Freezing one spin at a time: a lower bound for a seven-site cluster with 13 bonds in the Hubbard model

The seven sites have one orbital each, and the 13 bonds are 1–2–3–4–5–6, 1–6, 1–7, 2–5, 3–6, 3–7, 4–6, 4–7 and 5–7. The Hamiltonian is H = −t Σ hᵢⱼ + U Σ nᵢ↑nᵢ↓, where hᵢⱼ = Σσ (c†ᵢσ cⱼσ + h.c.) hops along a bond. Here t = −1 and U = 6, so energies are in units of |t|.

We bound E₀, the lowest energy of this finite lattice model with six electrons, from below using only 7×7 matrices.

Bounds are rounded outwards (lower ones down, upper ones up, after a tiny safety margin that can shift even round values), unless marked “about”. Gaps and percentages come from the printed numbers.

The one-electron levels are −3, −1.489, 0 (three times), 0.711 and 3.778, so six free electrons leave an open shell, with two in the three orbitals at 0. Minimizing the one-body part and the interaction separately gives about −8.98. From above, the best determinant found, with Sᶻ = 1, gives −4.458 and a Lanczos vector of spin 0 over 1225 determinants gives E₀ ≤ −5.149, a correlation energy of 0.691.

Every multiplet has a state with three electrons of each spin. Write H = H↑ + H↓, where H↑ has the up spins' one-body terms and half of the interaction. The down electrons don't move in H↑ (a Falicov–Kimball model), so its minimum is found by freezing them on three sites, raising those by 3, and filling the lowest three levels. H↓ has the same minimum. There are 35 patterns, in 10 symmetry classes, and all were bounded in interval arithmetic in <0.01 s. A bond is cut if just one of its ends holds a frozen electron.

frozen on | equivalent patterns | bonds cut | moving electrons there | energy ≥
{1, 2, 3} | 4 | 6 | 0.19 | −3.3467
{1, 3, 6} | 8 | 7 | 0.21 | −3.0700
{1, 3, 5} | 2 | 11 | 0.33 | −3.0291
{2, 3, 5} | 2 | 7 | 0.29 | −2.9715
{3, 4, 6} | 4 | 6 | 0.21 | −2.8130
{3, 5, 6} | 4 | 8 | 0.32 | −2.7847
{2, 3, 4} | 4 | 7 | 0.20 | −2.7132
{1, 3, 4} | 4 | 9 | 0.25 | −2.7097
{3, 4, 5} | 2 | 8 | 0.21 | −2.6624
{1, 2, 4} | 1 | 8 | 0.09 | −2.4495

With {1, 2, 3} frozen, the filled levels are −2.127, −1.220 and 0, and the next is 1.322. No pattern cuts fewer than its six bonds. Before rounding, the filled levels add up to the table's first energy, so E₀ ≥ 2×(−3.3467) = −6.6934. That closes 60% of the distance from −8.98 to the upper bound and leaves 224% of the correlation energy.

Nothing yet makes the frozen and the moving electrons share one density, as the two spins do at Sᶻ = 0 in any multiplet. Adding Σ wᵢ(nᵢ↑ − nᵢ↓) to H↑ and subtracting it from H↓ leaves H unchanged, and keeps the halves mirror images. A moving electron now pays wᵢ and a frozen one −wᵢ. The table gives mean densities per spin and site for the pattern above, each rounded on its own, and tuned values of w, with w₁ = 0.

equivalent sites | frozen | moving | trial state | w
1, 2 | 1 | 0.06 | 0.38 | 0
3, 5, 6, 7 | 1/4 | 0.55 | 0.46 | 0.15
4 | 0 | 0.67 | 0.40 | 0.18

lowest patterns now | bonds cut | filled levels' sum ≥ | Σw over the pattern | energy ≥
{1, 2, 3} | 6 | −2.8949 | 0.15 | −3.0449
{1, 3, 6} | 7 | −2.7428 | 0.3 | −3.0428
{3, 4, 6} | 6 | −2.5586 | 0.48 | −3.0386
{1, 3, 5} | 11 | −2.6470 | 0.3 | −2.9470
{3, 5, 6} | 8 | −2.4650 | 0.45 | −2.9150
{2, 3, 5} | 7 | −2.5648 | 0.3 | −2.8648

So E₀ ≥ 2×(−3.0449) = −6.0898, and the gap shrinks by 39%, to 136% of the correlation energy. For other U and electron numbers N the same steps give:

U | N | a lowest pattern at w = 0 | bonds cut | E₀ ≥ | with tuned w | E₀ ≤ (determinant)
−4 | 6 | {3, 4, 5} | 8 | −17.921 | −17.593 | −16.438
0.5 | 6 | {1, 2, 3} | 6 | −8.655 | −8.551 | −8.410
2 | 6 | {1, 2, 3} | 6 | −7.869 | −7.516 | −6.832
4 | 6 | {1, 2, 3} | 6 | −7.154 | −6.611 | −5.222
8 | 6 | {1, 2, 3} | 6 | −6.387 | −5.762 | −4.147
16 | 6 | {1, 2, 3} | 6 | −5.813 | −5.161 | −3.788
6 | 2 | {4} | 4 | −6.001 | −5.476 | −4.999
6 | 4 | {1, 2} | 4 | −7.591 | −7.046 | −5.758
6 | 8 | {2, 3, 4, 5} | 7 | −0.506 | −0.388 | 0.983
6 | 10 | {1, 2, 3, 4, 6} | 6 | 10.273 | 10.696 | 11.609
6 | 12 | {1, 3, 4, 5, 6, 7} | 3 | 22.730 | 22.992 | 23.343